Moment bounds for a dimer of corner-sharing t₂g ions with seven electrons

The cluster has six orbitals and seven electrons, with model parameters in eV:
- ion A: orbitals xz, yz and xy at ε = 0, with yz and xy raised by 0.5; U = 4, J = 0.8
- ion B: orbitals xz, yz and xy at ε = −0.5, with yz and xy raised by 0.5; U = 4, J = 0.8
Each atom has Σ εᵢnᵢ + U Σ nᵢ↑nᵢ↓, plus Kanamori's (U − 5J/2)nᵢnⱼ − 2J Sᵢ·Sⱼ + J(c†ᵢ↑c†ᵢ↓cⱼ↓cⱼ↑ + h.c.) for each pair of its orbitals. The hopping −t Σσ (c†ᵢσ cⱼσ + h.c.) has t = 0.7 for A(xz)–B(xz) and A(yz)–B(yz).

E(S) is this finite model's lowest energy with total spin S, measured from 18.4 eV, the rounded minimum without hopping. Do high-degree operators on single atoms or bilinears between atoms give the better lower bound?

Bounds are rounded outwards (lower ones down, upper ones up). Gaps and percentages come from the printed numbers, and those marked ≤ are rounded up.

Writing n(s) for n electrons with spin s, the interacting atoms have these lowest energies at and near their fillings:
- A: 2(0) at 3.454; 2(1) at 2.1; 3(1/2) at 8.057; 3(3/2) at 5.8; 4(0) at 16.2; 4(1) at 14.6
- B: 3(1/2) at 6.557; 3(3/2) at 4.3; 4(0) at 14.2; 4(1) at 12.6; 5(1/2) at 23

Without hopping, a lowest state has 3(3/2) on A and 4(1) on B, at 5.8 + 12.6. With it, numerical eigenvectors give E(1/2) ≤ −0.51891, E(3/2) ≤ −0.57236 and E(5/2) ≤ −0.49330. For certified lower bounds we minimize ⟨H⟩ over symmetric moments that make ⟨X†Y⟩ positive semidefinite for X and Y in one list for the whole cluster, in a state annihilated by Σnᵢ − 7, by the total Sᶻ − S and S⁺, and by operators that lead to an impossible sector. The list always has 1, c, c† and the bilinears within each atom.

One route adds the bilinears between atoms, which gives the D, Q and G conditions. The other makes each interacting atom's density matrix positive, and adds the spin-½ parts of its cubic operators c†cc and quintic ones c†c†ccc, with adjoints, in which just one orbital, a hopping one, appears an odd number of times. For example, with A's orbitals numbered in order, the commutator of c₁↑ with that atom's energy is 4n₁↓c₁↑ + 1.6n₂↑c₁↑ + 2.4n₂↓c₁↑ − 0.8S⁻₂c₁↓ + 0.8c†₁↓c₂↓c₂↑ + 1.6n₃↑c₁↑ + 2.4n₃↓c₁↑ − 0.8S⁻₃c₁↓ + 0.8c†₁↓c₃↓c₃↑. Spin dressing adds Sᶻc↑ + S⁻c↓, with an ion's spin and another atom's hopping electron.

constraints | moments for each S | seconds | E(1/2) ≥ | E(3/2) ≥ | E(5/2) ≥ | gap/|E(3/2)|
atomic density matrices | 250, 250, 250 | 1.0 | −2.079 | −1.444 | −0.49331 | 152%
those + cubic | 502, 502, 502 | 1.8 | −0.940 | −0.841 | −0.49331 | 47%
those + cubic + quintic | 3162, 3162, 3162 | 104 | −0.899 | −0.784 | −0.49331 | 37%
DQG | 202, 202, 202 | 0.5 | −0.690 | −0.6119 | −0.49331 | 6.9%
DQG + atomic density matrices | 322, 322, 322 | 1.3 | −0.626 | −0.5978 | −0.49331 | 4.4%
both routes | 3178, 3178, 3178 | 155 | −0.5404 | −0.57245 | −0.49331 | 0.016%
both + spin dressing | 3480, 3480, 3480 | 218 | −0.5327 | −0.57242 | −0.49331 | ≤0.02%

For the quartet, which hopping takes down to −0.572 eV, the atomic route leaves 5.4 times the gap that DQG does. The trial states put the doublet 53.45 meV above the quartet, and the table proves at least 39.66 meV. These are some uncertified optimal moments for S = 3/2, each rounded on its own, where a hop is Σσ (c†c + h.c.).

mean of | first row | with cubic | DQG | last row | trial state, symmetrized
electrons in A(xz) | 1.337 | 1.300 | 1.294 | 1.298 | 1.298
electrons in A(yz) | 1.000 | 1.065 | 1.045 | 1.003 | 1.002
electrons in A(xy) | 1.000 | 1.000 | 1.005 | 1.000 | 1.000
electrons in B(xz) | 1.609 | 1.525 | 1.601 | 1.700 | 1.701
electrons in B(yz) | 1.053 | 1.111 | 1.049 | 0.999 | 0.999
electrons in B(xy) | 1.000 | 1.000 | 1.006 | 1.000 | 1.000
spin squared on A | 3.037 | 3.012 | 3.006 | 3.104 | 3.104
spin squared on B | 2.480 | 2.558 | 2.442 | 2.384 | 2.384
hop A(xz)–B(xz) | 1.016 | 1.078 | 0.739 | 0.805 | 0.805
hop A(yz)–B(yz) | 1.591 | 0.747 | 0.690 | 0.649 | 0.648
spin product of A and B | −0.884 | −0.910 | −0.849 | −0.869 | −0.869

Scaling every hopping changes the comparison as follows, leaving out S = 5/2 (within 1 meV throughout).

S | factor | E(S) ≤ | with cubic | gap | DQG | gap
1/2 | 0.25 | −0.0336 | −0.0773 | 130% | −0.141 | 320%
1/2 | 0.5 | −0.1338 | −0.292 | 118% | −0.254 | 90%
1/2 | 2 | −1.8246 | −2.623 | 44% | −2.104 | 15%
1/2 | 4 | −6.3414 | −6.698 | 5.6% | −6.454 | 1.8%
3/2 | 0.25 | −0.0429 | −0.0728 | 70% | −0.1252 | 192%
3/2 | 0.5 | −0.1620 | −0.266 | 64% | −0.2217 | 37%
3/2 | 2 | −1.9072 | −2.313 | 21% | −1.9317 | 1.3%
3/2 | 4 | −5.5605 | −5.891 | 5.9% | −5.5682 | 0.14%